Two strictly correlated electrons in a power-law dot with an exponential core

In the continuous plane, two electrons have a density ρ that is the sum of a part ∝ exp(−2r), holding 0.25, and a part ∝ (1 + r²/100)⁻⁵, holding 1.75. Pairs at distance d repel with w = 1/d − 1/√(d² + 16). V is the least mean repulsion of any plan, a joint distribution of the two positions with density ρ.

Bounds on the repulsion are rounded outwards (lower ones down, upper ones up). Gaps come from the printed numbers.

The distance is at most r₁ + r₂, with equality on opposite sides of the centre. Its mean is therefore at most ∫rρ ≈ 0.25·1 + 1.75·4.909 ≈ 8.841, and as w is falling and convex, V ≥ w(∫rρ) ≥ 0.0100. Convexity also makes it best to match small radii with large ones, since swapping partners brings two distances closer together whenever one pair has both larger radii. With N(r) the mean number within r, the optimal plan has N(r₁) = t and N(r₂) = 2 − t, for t uniform in (0, 1). The two radii meet at r = 3.88.

To bound its energy, cut t into K equal slices. Since w is convex, a pair's mean repulsion in a slice is at least w at its mean distance (Jensen), and at most the chord of w there, drawn across all distances that the positions' ranges allow (w at the least, if they are unbounded). For K = 5, with the chords from unrounded radii:
t | inner radius | outer radius | mean distance | repulsion ≥ | ≤
0 to 0.2 | 0 to 0.938 | 8.48 to ∞ | 0.5493 + 11.05 | 0.00471 | 0.01126
0.2 to 0.4 | 0.938 to 1.69 | 6.68 to 8.48 | 1.314 + 7.489 | 0.01017 | 0.01124
0.4 to 0.6 | 1.69 to 2.44 | 5.54 to 6.68 | 2.07 + 6.08 | 0.01255 | 0.01338
0.6 to 0.8 | 2.44 to 3.16 | 4.65 to 5.54 | 2.80 + 5.08 | 0.01374 | 0.01443
0.8 to 1 | 3.16 to 3.88 | 3.88 to 4.65 | 3.516 + 4.258 | 0.01425 | 0.01488

Averaging over the slices, with the last upper bound standing for V in gap/V:
K | V ≥ | V ≤ | gap/V | time
1 | 0.0100 | 0.0784 | 608% | <0.01 s
2 | 0.0106 | 0.0228 | 108% | <0.01 s
5 | 0.011084 | 0.013038 | 17% | 0.01 s
20 | 0.011235 | 0.011395 | 1.4% | 0.03 s
100 | 0.0112538 | 0.0112645 | 0.095% | 0.2 s
500 | 0.01125540 | 0.01125625 | 0.0076% | 0.8 s

The dual certificate is the Kantorovich potential u, with u′(r) = w′(r + f), where f is the partner's radius, and u(∞) = 0. Then u(r₁) + u(r₂) − w(d) is greatest on the plan, where it equals 0.0415, so V = ∫ρu − 0.0415. Uncertified values:
r | N(r) | f | w(r + f) | u(r) | u(f)
0.14 | 0.010 | 16.4 | 0.0017 | 0.0415 | 0.0017
0.36 | 0.050 | 12.0 | 0.0039 | 0.0414 | 0.0041
0.75 | 0.149 | 9.22 | 0.0072 | 0.0408 | 0.0079
1.3 | 0.297 | 7.47 | 0.0103 | 0.0393 | 0.0125
1.9 | 0.455 | 6.33 | 0.0122 | 0.0371 | 0.0166
2.4 | 0.589 | 5.59 | 0.0132 | 0.0350 | 0.0197
3 | 0.756 | 4.83 | 0.0140 | 0.0322 | 0.0233
3.5 | 0.896 | 4.27 | 0.0143 | 0.0298 | 0.0260
4.1 | 1.059 | 3.66 | 0.0143 | 0.0268 | 0.0290
5.1 | 1.306 | 2.78 | 0.0137 | 0.0220 | 0.0333
6.7 | 1.603 | 1.68 | 0.0116 | 0.0152 | 0.0380
9.2 | 1.849 | 0.754 | 0.0072 | 0.0080 | 0.0408